Stability against breakup of t π⁺ p̄ p̄

Four point charges move in continuous three-dimensional space, with H = Σ pᵢ²/2mᵢ + Σᵢ<ⱼ qᵢqⱼ/rᵢⱼ and ħ = 1. Particles 1 to 4 are t, p̄, p̄, π⁺, with charges +1, −1, −1, +1 and masses 26.58, 8.88, 8.88, 1.321 in muon masses, so that energies are in muonic hartree. Only Coulomb forces act, and nothing decays. E is the bottom of the spectrum, at zero total momentum, with identical particles symmetric in space. Labels such as 12 name groups of particles. Is there a bound state, and by how much?

All bounds are rounded outwards (lower ones down, upper ones up), with T and the required −V rounded up. Percentages come from the printed numbers and, except the first trial function's, are rounded down.

By the HVZ theorem the continuum starts at the lowest breakup into two fragments. A trial energy proves binding only against lower bounds on those. A fragment with no attraction counts as 0, and a pair with attraction −g/r and ν = 1/mᵢ + 1/mⱼ has −g²/(2ν). Triples are bounded below by a verified local energy (Barta) or by their pairs. Upper bounds come from Gaussians or from their own breakups. Rounded outwards:
12 (t p̄), 13: g = 1, ν = 1/26.58 + 1/8.88, energy [−3.3282, −3.3281]
24 (p̄ π⁺), 34: g = 1, ν = 1/8.88 + 1/1.321, energy [−0.5750, −0.5749]
123 (t p̄ p̄): [−3.5009, −3.4802], at least 4.5% below its pair 12
124 (t p̄ π⁺), 134: [−3.3343, −3.3281], not shown to be below its pair 12
234 (p̄ p̄ π⁺): [−0.6293, −0.6273], at least 9.0% below its pair 24

The breakups, up to symmetry, are:
fragments | their charges | energy
12 + 34 | 0, 0 | [−3.9032, −3.9030]
123 + 4 | −1, +1 | [−3.5009, −3.4802]
124 + 3 | +1, −1 | [−3.3343, −3.3281]
234 + 1 | −1, +1 | [−0.6293, −0.6273]
14 + 23 | +2, −2 | 0
The lowest is 12 + 34.

A first trial function is exp(−Σ aᵢⱼrᵢⱼ²), with a₁₂ = a₁₃ = 5.3, a₂₄ = a₃₄ = 0.18 and the rest zero. Its kinetic energy is (3/2)Σaν ≈ (3/2)(2 × 5.3 × 0.1502 + 2 × 0.18 × 0.8696) ≈ 2.86. Each ⟨1/r⟩ is √(8/(πΩ)), where Ω is the pair's resistance in a network of conductances aᵢⱼ: Ω₁₂ = Ω₁₃ = 0.1856, Ω₁₄ = 2.872, Ω₂₃ = 0.3650, Ω₂₄ = Ω₃₄ = 2.869. The potential energy is −2 × 3.704 + 0.9416 + 2.641 − 2 × 0.9421 ≈ −5.71. The total, about −2.85, is 27% short of −3.9032.

Sums of such Gaussians, symmetrized and with every aᵢⱼ locally optimized as a random search adds terms, under a growing cap on their widths, give in ball arithmetic the upper bounds U. Margins are relative, and rounded down.
Gaussians | U | margin below −3.9032 | seconds
1 | −3.41 | −12.7% | 0.03
3 | −3.86 | −1.11% | 0.1
8 | −4.01 | 2.73% | 0.4
20 | −4.0542 | 3.86% | 1.4
60 | −4.0637 | 4.11% | 3.7
200 | −4.0644 | 4.12% | 17

U first passes −3.9032 with eight Gaussians. The system is bound, by at least 0.161. A separate splitting of H into triples gives E ≥ −4.501, so the binding energy is at most 0.598.

In the last trial state (⟨1/r⟩ is rounded so as to raise the energy, and ⟨r⟩ is uncertified):
pairs | qᵢqⱼ | ⟨1/r⟩ | ⟨r⟩ | ⟨r⟩ of the pair alone
12, 13 | −1 | 4.5261 | 0.415 | 0.225
14 | +1 | 1.0107 | 1.37 | –
23 | +1 | 2.0634 | 0.659 | –
24, 34 | −1 | 1.0752 | 1.35 | 1.30
Its potential energy is thus V ≤ −8.1285, and its kinetic energy is found to be T ≤ 23.534/m₁ + 11.863/m₂ + 11.863/m₃ + 0.67006/m₄. For other masses the same state, best dilated, gives E ≤ −V²/(4T). That proves binding if it's below each breakup whose fragments don't have opposite charges, since a 1/r tail binds any that do. For example:
change | T | E ≤ | those breakups ≥ | verdict
m₁ × 0.8 | 4.2859 | −3.854 | −3.708 (12 + 34) | bound
m₁ × 1.25 | 3.8875 | −4.249 | −4.079 (12 + 34) | bound
m₂ × 0.8 | 4.3985 | −3.755 | −3.886 (13 + 24) | undecided
m₂ × 1.25 | 3.7974 | −4.349 | −4.491 (12 + 34) | undecided
m₄ × 0.8 | 4.1913 | −3.941 | −3.801 (12 + 34) | bound
m₄ × 1.25 | 3.9631 | −4.167 | −4.025 (12 + 34) | bound
m₂ and m₃ × 0.8 | 4.7325 | −3.490 | −3.360 (12 + 34) | bound
m₂ and m₃ × 1.25 | 3.5302 | −4.679 | −4.506 (12 + 34) | bound
At the original masses it's enough that −V ≥ 7.9661 > √(4 × 4.0645 × 3.9032). The repulsions add up to at most 3.075 and can only raise thresholds, so they could all be 5.2% stronger.

Suppose that only one level of the trial state's symmetry lay below ρ = −3.9032, which isn't proved. With the state's variance of 0.370 and ρ − U ≥ 0.161, Temple's inequality would give E ≥ −4.064432 − 0.370/0.161 ≥ −6.37, no better than −4.501. A further calculation, which weights the residual by the inverse kinetic energy (Lehmann and Goerisch), would give −4.06561. Without the hypothesis, this shows only that some level lies between that value and ρ.